The one-dimensional soft-Coulomb model of H₄

Four electrons on a continuous line repel by w(r) = 1/√(r² + 1), in atomic units. Fixed nuclei of charges 1, 1, 1 and 1 at x = −4.25, −0.25, 1.25 and 4.25 attract each with v(x) = −1/√((x + 4.25)² + 1) − 1/√((x + 0.25)² + 1) − 1/√((x − 1.25)² + 1) − 1/√((x − 4.25)² + 1). E is the lowest singlet, and E′ the second singlet. Nuclear repulsion is not included.

Bounds, including those on v and orbital energies, are rounded outwards (lower ones down, upper ones up). Gaps come from the printed numbers.

Cutting the line at ±17 with Neumann conditions can only lower E, and v ≥ −0.247 outside. With one, two, three or four electrons out there, their repulsion dropped and the rest bounded as below, the energy is at least −3.893 − 0.247 = −4.140, −3.061 − 2 × 0.247 = −3.555, −1.834 − 3 × 0.247 = −2.575 or −4 × 0.247 = −0.988. So a lower bound for |x| < 17 holds on the whole line, up to −4.140.

At the nuclei, v(−4.25) = −1 − 1/√17 − 1/√31.25 − 1/√73.25 = −1.538, v(−0.25) = −1/√17 − 1 − 1/√3.25 − 1/√21.25 = −2.014, v(1.25) = −1/√31.25 − 1/√3.25 − 1 − 1/√10 = −2.050 and v(4.25) = −1/√73.25 − 1/√21.25 − 1/√10 − 1 = −1.650. Inside the cuts, orbitals 1 to 6 have energies of at least −1.834, −1.448, −1.277, −1.122, −0.835, −0.644. Dropping w gives E ≥ −2 × 1.834 − 2 × 1.448 = −6.564.

A preliminary trial state gives E ≤ −4.4. Bazley's inequality w ≥ P[P(w + c)⁻¹P]⁻¹P − c holds for any projection P and shift c > 0. If P keeps the orbital products with energy under the cutoff −4.4 + 6c, all others stay at or above −4.4, and a finite matrix gives the bound. Projected singly, the pairs in the orbitals (1,1,2,2), even or odd under exchange, would trade means for harmonic means:
pair | number | ⟨w⟩ | 1/⟨1/(w + 0.05)⟩ − 0.05
(1,1) even | 1 | 0.687 | 0.602
(1,2) odd | 3 | 0.461 − 0.091 ≈ 0.370 | 0.323
(1,2) even | 1 | 0.461 + 0.091 ≈ 0.552 | 0.442
(2,2) even | 1 | 0.484 | 0.344
First order is about −6.564 + 0.687 + 3 × 0.370 + 0.552 + 0.484 ≈ −3.731. The cutoff −4.1 keeps 346 singlets and gives −4.417. The best trial state's main configurations in the first eight orbitals have these uncertified weights.
orbitals | energy | in that matrix's lowest state | in the best trial state
(1,1,2,4) | −2 × 1.834 − 1.448 − 1.122 = −6.238 | 0.2657 | 0.2636
(1,1,2,3) | −2 × 1.834 − 1.448 − 1.277 = −6.393 | 0.2130 | 0.2110
(1,1,3,3) | −2 × 1.834 − 2 × 1.277 = −6.222 | 0.1765 | 0.1724
(1,1,2,2) | −2 × 1.834 − 2 × 1.448 = −6.564 | 0.1057 | 0.1055
(1,1,4,4) | −2 × 1.834 − 2 × 1.122 = −5.912 | 0.0737 | 0.0730
(1,1,3,5) | −2 × 1.834 − 1.277 − 0.835 = −5.780 | 0.0618 | 0.0618
(1,1,2,6) | −2 × 1.834 − 1.448 − 0.644 = −5.760 | 0.0151 | 0.0150
all others | – | 0.0885 | 0.0977

Rayleigh–Ritz with walls at ±17 gives upper bounds, and gaps are relative to w's effect, 2.16.
c | cutoff | Neumann states | lower | upper | gap | time
0.05 | −4.1 | 346 | −4.417 | −4.406 | 0.51% | 0.24 s
0.2 | −3.2 | 1263 | −4.4114 | −4.4081 | 0.15% | 1.3 s
So −4.4114 ≤ E ≤ −4.4081. Removing electrons in turn (the least spin is lowest, by Lieb–Mattis) leaves H₄⁺ in [−3.89138, −3.89078], costing 0.51672 to 0.52062, then H₄²⁺ in [−3.06044, −3.06042], costing 0.83034 to 0.83096, then H₄³⁺ in [−1.83342, −1.83341], costing 1.22700 to 1.22703.

The same method encloses the other state.
state | bound without w (inside the cuts) | main orbitals and weight | lower | upper | minus E
second singlet | −6.393 | (1,2,2,3), 41% | −4.2083 | −4.2038 | [0.1998, 0.2076]

Moving the four nuclei gives:
spacings | nuclear repulsion | that plus E | E′ − E
3, 0.5, 2 | 2.4829 | [−2.6392, −2.6327] | [0.2035, 0.2500]
3.5, 1, 2.5 | 1.9863 | [−2.7455, −2.7376] | [0.2214, 0.2376]
4, 1.5, 3 | 1.62612 | [−2.7853, −2.7819] | [0.1998, 0.2076]
4.5, 2, 3.5 | 1.3693 | [−2.7801, −2.7753] | [0.1542, 0.1668]
5.5, 3, 4.5 | 1.0377 | [−2.7234, −2.7205] | [0.0659, 0.0732]
So along this path the total has a local minimum between (3.5, 1, 2.5) and (4.5, 2, 3.5).